Sum-rule bounds on the polarizability of HSK

HSK lies in the yz plane, with z pointing from S to K and H on the +y side. It has S–H = 1.36 Å, S–K = 2.84 Å and ∠HSK = 94°. Ĥ is the Coulomb Hamiltonian of 8 electrons (28 more are frozen) in 8 orbitals: 12a′² 13a′² 14a′² 4a″² of Hartree–Fock (RHF) in def2-TZVPD, and the 4 virtual combinations spanning their coupled response to an electric field along z. Its rounded integrals define a finite-basis problem, not the continuum one. Energies are in Eh, with totals counted from E(RHF) = −997.318 Eh. The Fock levels are 12a′ −0.813 (75% on S), 13a′ −0.422 (69% on S), 14a′ −0.277 (96% on S), 4a″ −0.266 (97% on S), v₁ 0.100, v₂ 0.210, v₃ 0.259 and v₄ 0.436. Percentages are uncertified weights of orbitals on atoms and, below, of vectors in excitations i → a of the RHF determinant (only the largest are listed).

ψ is the lowest of 924 ¹A′ states (in Cs). An excited state n, at ω above it, has strength s = |⟨n|Z|ψ⟩|², where Z sums the electrons' coordinates. Bound α_zz = 2Σs/ω in atomic units, from the sums m_k = Σsωᵏ, which are expectation values in ψ, and a sharp floor under ω. Bounds are rounded outwards. Widths are taken from the printed bounds; other table entries, intermediate steps and diagnostics use unrounded values.

Z takes ψ into 923 excited ¹A′ states, as 52% 14a′ → v₁, 27% 4a″ → v₂ and 16% 13a′ → v₃. The lowest (93% 14a′ → v₁) has ω ≥ Δ = 0.191. Both ψ and Δ come from an untimed diagonalization, and are then verified. The sums are m₀ = 6.98163, m₁ = 2.03797, m₂ = 0.707580 and m₃ = 0.310310. Putting every ω at Δ gives Unsöld's α_zz ≤ 2m₀/Δ = 13.963/0.191 ≈ 73.2. The mean is a₁ = m₁/m₀ = 0.29190, so by convexity α_zz ≥ 13.963/0.29190 ≈ 47.8. With the variance b₁² = m₂/m₀ − a₁² ≈ 0.016141, the worst case is a 2×2 matrix with elements a₁, b₁ and a* that has one level at Δ. That needs a* = 0.191 + 0.016141/(0.29190 − 0.191) ≈ 0.3510, so α_zz ≤ 13.963/(0.29190 − 0.016141/0.3510) ≈ 56.8. From m₃ the true element is a₂ ≈ 0.6289, and 13.963/(0.29190 − 0.016141/0.6289) ≈ 52.4 is a lower bound again. In general the sums through m_2k fix k Lanczos steps, and α_zz = 2m₀/(a₁ − b₁²/(a₂ − b₂²/…)). As the derivatives of 1/ω alternate in sign, this is too low when cut off after a_k (Gauss), and too high when closed by the a* that puts a pole at Δ (Radau):
k | a_k | b_k | a* | α_zz ≥ | ≤ | width/middle
1 | 0.2919 | 0.1270 | 0.3510 | 47.8 | 56.8 | 17%
2 | 0.6289 | 0.4227 | 0.8338 | 52.4 | 55.2 | 5.2%
3 | 1.238 | 0.4974 | 0.8036 | 53.99 | 54.77 | 1.4%
4 | 1.440 | 0.6476 | 0.8505 | 54.35 | 54.61 | 0.48%
5 | 1.619 | 0.8620 | 1.158 | 54.45 | 54.56 | 0.20%
6 | 1.833 | 0.9962 | 1.662 | 54.498 | 54.543 | 0.083%
7 | 2.346 | 1.159 | 2.154 | 54.522 | 54.540 | 0.033%
8 | 2.873 | 1.200 | 2.195 | 54.5332 | 54.5384 | 0.0095%

The 8 steps take 6 ms. At k = 2, Gauss puts the rounded strengths 6.278 at 0.249 and 0.704 at 0.671, and Radau 3.668 at 0.191, 3.257 at 0.390 and 0.056 at 1.173. The uncertified spectrum's main lines are 2.83 at 0.191 (93% 14a′ → v₁), 2.27 at 0.275 (92% 4a″ → v₂) and 1.48 at 0.448 (87% 13a′ → v₃). Radau's pole at Δ gives 70% of its bound, and the real level 54% of α_zz. The upper side has 24% of the unrounded slack. The oscillator strengths sum to 2m₁ = 4.08, against 8 active electrons.

For comparison, coupled Hartree–Fock with all electrons and all of def2-TZVPD gives α_zz = 53.3 (uncertified). At a frequency ν < 0.191, 2/ω becomes 1/(ω − ν) + 1/(ω + ν). At k = 8, the ν² coefficient of α_zz lies in [1071.3, 1073.6], and α_zz(ν) in:
ν | k = 1 | k = 2 | k = 8
0.057 | [49.7, 61.4] | [55.2, 59.4] | [58.301, 58.318]
0.11 | [55.7, 79.8] | [64.6, 75.7] | [72.79, 72.93]
0.17 | [72.3, 229.7] | [96.3, 205.6] | [169.4, 178.6]

Changing S–K from 2.84 Å, with new orbitals:
S–K | Δ | m₀ | a₁ | b₁ | α_zz at k = 1 | at k = 8
2.50 Å | 0.208 | 7.148 | 0.3258 | 0.139 | [43.8, 52.3] | [49.9269, 49.9321]
3.30 Å | 0.158 | 7.312 | 0.2577 | 0.142 | [56.7, 72.5] | [69.003, 69.018]
3.80 Å | 0.126 | 7.874 | 0.2237 | 0.159 | [70.3, 99.7] | [94.962, 94.989]
4.50 Å | 0.088 | 8.683 | 0.1802 | 0.172 | [96.3, 161.0] | [154.40, 154.56]

So α_zz rises at each step from 2.50 Å to 4.50 Å.